Bosons with frustrated hopping on the body-centred tetragonal lattice at fixed chemical potential: moment bootstrap

Each site of the infinite body-centred tetragonal lattice (square layers, each site above the centre of a square) holds any number of bosons, n = b†b. A site has 4 in-plane bonds and 8 interlayer bonds.
H = Σ_in-plane (b_i†b_j + h.c.) + ½ Σ_interlayer (b_i†b_j + h.c.) + 30 Σ n_i(n_i − 1) − 84 Σ n_i.
Bound e, the lowest energy per site over all particle numbers.

Bounds and proved ranges are rounded outwards (lower ends down, upper ends up). Gaps come from the rounded bounds.

For a first lower bound, dropping (b_i + b_j)†(b_i + b_j) ≥ 0 from every bond leaves 30n(n − 1) − 92n on each site. For n = 0, 1, 2, … this convex function starts 0, −92, −124, −96, −8, so e ≥ −124.

Trial states give the upper bounds −108 from mean-field theory, which has n = 2; −108.201 from a product of clusters of 4 sites.

The bootstrap works with the moments of a large periodic lattice's ground state, which stays a ground state when averaged over the space group, complex conjugation and the global phase. Let 1 be a neighbour of site 0 across an in-plane bond and 2 be a neighbour across an interlayer bond, and average over the choices. Then
e = −84⟨n⟩ + 30⟨b†²b²⟩ + 4⟨b₀†b₁⟩ + 4⟨b₀†b₂⟩.
Minimizing this under constraints that the ground state obeys gives a lower bound. For any operators O, the matrix ⟨O†O′⟩ is positive (positivity), and ⟨[H, O]⟩ = 0 (stationarity). As no O can lower the energy, the matrix G(O, O′) = ½⟨O†[H, O′] + O′†[H, O]⟩ is positive too (stability). For example,
G(b, b) = 84⟨n⟩ − 60⟨b†²b²⟩ − 4⟨b₀†b₁⟩ − 4⟨b₀†b₂⟩
G(b†, b†) = −84 + 36⟨n⟩ + 60⟨b†²b²⟩ + 4⟨b₀†b₁⟩ + 4⟨b₀†b₂⟩
G(n, n) = −4⟨b₀†b₁⟩ − 4⟨b₀†b₂⟩
G(b², b²) = 108⟨b†²b²⟩ − 120⟨b†³b³⟩ − 8⟨b₀†²b₀b₁⟩ − 8⟨b₀†²b₀b₂⟩
G(b†b², b†b²) = 24⟨b†²b²⟩ − 96⟨b†³b³⟩ − 60⟨b†⁴b⁴⟩ − 8⟨b₀†²b₀b₁⟩ − 8⟨b₀†²b₀b₂⟩ − 4⟨b₀†³b₀²b₁⟩ − 4⟨b₀†³b₀²b₂⟩
G(b†², b†²) = −216 + 288⟨n⟩ + 612⟨b†²b²⟩ + 120⟨b†³b³⟩ + 16⟨b₀†b₁⟩ + 16⟨b₀†b₂⟩ + 8⟨b₀†²b₀b₁⟩ + 8⟨b₀†²b₀b₂⟩
G(b, b†b²) = 24⟨b†²b²⟩ − 60⟨b†³b³⟩ − 4⟨b₀†²b₀b₁⟩ − 4⟨b₀†²b₀b₂⟩

The first rung is positivity for the operators 1, b₀², b₀³, and b, b† and n on site 0 and its 12 neighbours. Later rungs add stationarity and stability, which grow with the moments in use, and these groups of operators with their adjoints (not counting any that the first rung has):
hops (24 operators): b_i†b_j, n_j on bonds at site 0
cubics (122 operators): b_i, n_i b_i, n_i b_j, b_i†b_j² on the hops' bonds
pairs (49 operators): b_i², b_i b_j there
quartics (73 operators): b_i†²b_i², b_i†²b_i b_j, n_i n_j there
integers: ⟨O†(n₀ − m)(n₀ − m − 1)O′⟩ is positive, for m = 0…3 and O of degree 2 or less
Each dual certificate is checked in interval arithmetic. Its residual is controlled by a priori bounds ⟨b†ᵏbᵏ⟩ ≤ 2.6, 3.9, 4.2, 2.7, … for k = 1, 2, …, which follow from G(bᵏ, bᵏ) ≥ 0.

Each row keeps the earlier constraints. Where there was a choice, the first column shows the gap that each candidate would leave, and the best was taken. Gaps to −108.201 are relative to the size of the best trial state's hopping energy, which is 0.406.
gap if added | added | moments | largest matrix | e ≥ | gap | seconds (other candidates excluded)
– | first rung | 19 | 14 | −116.034 | 1929% | 0.03
– | stationarity and stability | 36 | 14 | −116.034 | 1929% | 0.03
hops 425%, cubics 1015%, pairs 1929%, quartics 923%, integers 1929%* | hops | 313 | 38 | −109.926 | 425% | 0.4
cubics 342%, pairs 391%, quartics 188%, integers 425%* | quartics | 842 | 111 | −108.963 | 188% | 4
cubics 171%, pairs 188%, integers 170% | integers | 842 | 111 | −108.893 | 170% | 4
cubics 147%, pairs 170% | cubics | 2486 | 111 | −108.799 | 147% | 59
– | pairs | 2486 | 111 | −108.797 | 147% | 55
The last rung has 110 stationarity equations. Its gap is 457% without stability, 342%* without quartics, 178% without hops, 171% without integers, 170% without cubics, 148% without stationarity and still 147% without pairs. An asterisk means that the solver stalled short of the optimum, and the entry is the best that was certified with those constraints or some of them.

Some optimal moments of the first and last rungs follow. They are uncertified, and quantities at an optimum use their unrounded values. Extremizing a moment on the last rung, with the energy held below the best trial state's, proves a range for it. A dash marks a first-rung moment that isn't in e, or a range that wasn't calculated.
moment | first rung | last rung | proved range
⟨n⟩ | 1.967 | 1.995 | 1.943 to 2.027
⟨b†²b²⟩ | 1.90 | 2.02 | 1.91 to 2.15
⟨b₀†b₁⟩ | −1.97 | −0.38 | −0.63 to −0.04
⟨b₀†b₂⟩ | 0.000 | −0.096 | –
⟨n₀n₁⟩ | – | 3.972 | –
⟨b†³b³⟩ | – | 0.101 | –
At the last optimum, G(b, b†b²)² ≤ G(b, b) G(b†b², b†b²) reads 45.3² ≤ 48.1 × 45.2. The bounds leave open whether the density is exactly 2. In all, −108.797 ≤ e ≤ −108.201. Fitted to the last rung's moments, the operator A ≈ b₀ − 1.37n₀b₀ + 0.42 Σ_in-plane b_j + 0.073 Σ_interlayer b_j + 0.16n₀ Σ_in-plane b_j + 0.019n₀ Σ_interlayer b_j − 0.73 Σ_in-plane n_j b_j − 0.18 Σ_interlayer n_j b_j has ⟨A†A⟩ = 0.0064 before rounding, against 2.0 for its first term alone, so its square is a nearly tight constraint.

With stationarity, stability, hops, quartics and integers added, at other chemical potentials:
coefficient of Σ n | e ≥ | trial state's e | ⟨n⟩
−54 | −54.83 | −54.27 | 1.01 to 1.53
−69 | −79.14 | −78.21 | 1.65 to 2.03
−99 | −138.93 | −138.20 | 1.96 to 2.16
−114 | −171.25 | −169.33 | 2.02 to 2.73